Closed-walk bounds for the Γ-matrix Kitaev model on a 1/4-depleted square lattice, K = (3, 3, 2, 3)

Spins 3/2, each with five anticommuting Hermitian matrices Γ that square to 1, sit on an infinite square lattice with 1/4 of its sites removed. Its 2D cell has twelve sites (A1 to A4, B1 to B8), and B5(−1,0) is B5 shifted by (−1,0) cells. Each cell's 20 bonds form four symmetry classes:
class 1, K₁ = 3: A1–B1, A1–B3, A2–B2, A2–B4, A3–B5, A3–B7, A4–B6, A4–B8 (making three-site paths)
class 2, K₂ = 3: B1–B2, B3–B7, B4–B6, B5–B8 (making dimers)
class 3, K₃ = 2: A1–A2, A1–A3, A2–A4, A3–A4 (making squares)
class 4, K₄ = 3: B1–B5(−1,0), B2–B8(−1,0), B3–B4(0,−1), B6–B7(0,1) (making dimers)
A site uses a different Γ for each of its bonds in H = Σ K ΓᵢΓⱼ. Bound the ground-state energy per site, e, without assuming a flux sector.

Bounds are rounded outwards (lower ones down, upper ones up), and any percentage after “over” down. Gaps come from the printed bounds.

Kitaev's mapping turns H into free Majorana fermions with conserved bond signs uᵢⱼ = −uⱼᵢ = ±1. For the best signs, e = −⟨|ε|⟩/2, averaged over the eigenvalues ε of Mᵢⱼ = iKuᵢⱼ. Row sums show |ε| ≤ 10. The moments μₙ = ⟨εⁿ⟩ count closed walks, and odd loops cancel against their reverses. Let w₁, w₂, w₃, w₄, w₅ be the mean product of iu around these loops, from −1 (π flux) to 1:
w₁: A1–A2–B2–B1, four squares a cell
w₂: B1–B2–B8(−1,0)–B5(−1,0), two squares a cell
w₃: A1–A2–A4–A3, one square a cell
w₄: A1–A2–B2–B8(−1,0)–B5(−1,0)–B1, four hexagons a cell
w₅: A1–A3–A4–A2–B2–B1, four hexagons a cell
With ΣK² = 26 at A1 and 27 at B1,
  μ₂ = 80/3
  μ₄ = 1196 + 144w₁ + 108w₂ + (32/3)w₃
  μ₆ = 187580/3 + 16200w₁ + 11664w₂ + 1408w₃ + 1944w₄ + 864w₅
  μ₈ = 3546048 + 1414656w₁ + 972000w₂ + (415232/3)w₃ + 311040w₄ + 141696w₅ + 72576v
where −1 ≤ v ≤ 1 averages the 16 further loops a cell that 8 steps can trace.

Cauchy–Schwarz gives e ≥ −√μ₂/2 ≥ −2.5820. An even polynomial that touches t = |ε| from above at 4 and 6 uses more:
  71424 + 9328t² − 128t⁴ + t⁶ − 48000t = (t − 4)²(t − 6)²(124 + 20t + t²) ≥ 0.
Averaging gives 48000⟨|ε|⟩ ≤ 688828/3 − 2232w₁ − 2160w₂ + (128/3)w₃ + 1944w₄ + 864w₅, which is at most 236852, at w₁ = −1, w₂ = −1, w₃ = 1, w₄ = 1 and w₅ = 1. So e ≥ −59213/24000 > −2.4673.

For a trial sector, take u = 1 along each bond as listed, but −1 on A2–B4, A4–B8, B1–B2 and A1–A3, repeated in every cell. Then w₁ = −1, w₂ = −1, w₃ = −1, w₄ = 1 and w₅ = 1, and this sector has μ₄ = 2800/3 and μ₆ = 108188/3. Hölder's inequality gives e ≤ −√(μ₂³/μ₄)/2 ≤ −2.2537, and polynomials under |ε| of degree 8, 12, 16 and 60 give −2.3871, −2.4322, −2.4387 and −2.4447. An uncertified band sum is −2.4448.

Any even polynomial above |ε| on [0, 10] bounds e from below once every loop is given its worst flux. A linear program picks one of each degree, and Sturm's theorem checks it. The last two columns describe the uncertified optimum, and like the gap they use the loop relations.
degree | loop types | e ≥ | with loop relations | relative gap to −2.4447 | touches at t | w₁, w₂, w₃, w₄
2 | 0 | −2.5820 | −2.5820 | 5.6% | 5.2 | –
4 | 3 | −2.5329 | −2.5329 | 3.6% | 4.9, 10.0 | −1, −1, −1
6 | 5 | −2.4619 | −2.4605 | 0.65% | 3.2, 6.3 | −1, −1, −1, 1
8 | 10 | −2.4617 | −2.4565 | 0.48% | 3.0, 6.3, 10.0 | −1, −1, −1, 1
10 | 19 | −2.4610 | −2.4476 | 0.12% | 2.6, 5.4, 6.8 | −0.99, −0.99, −0.99, 1
12 | 42 | −2.4610 | −2.4470 | 0.094% | 2.5, 5.1, 6.6, 10.0 | −1, −1, −1, 1
14 | 90 | −2.4610 | −2.4462 | 0.061% | 2.4, 4.8, 6.4, 7.1 | −1.00, −1.00, −1.00, 1
16 | 251 | −2.4610 | −2.4457 | 0.041% | 2.3, 4.4, 5.8, 6.8, 10.0 | −1.00, −1.00, −1.00, 1
Loops of types 1 and 3 merge into one of type 5, whose sign is their product. That relation requires −w₁ + w₃ + w₅ ≤ 1. Without the relations, the optimum at degree 6 has w₁ = −1, w₃ = 0.81 and w₅ = 1, which makes the left side 2.81.

The best lower bound is the table's entry for degree 16 with loop relations, from a separate polynomial that isn't printed. So −2.4457 ≤ e ≤ −2.4447. At degree 16 with the loop relations, w₁ ≥ −0.98 would force e ≥ −2.4442, so over 99% of those squares have π flux; and w₂ ≥ −0.98 would force e ≥ −2.4444, so over 99% of those squares have π flux; and w₃ ≥ −0.95 would force e ≥ −2.4445, so over 97% of those squares have π flux. Only w₁, w₂ and w₃ were tested in this way.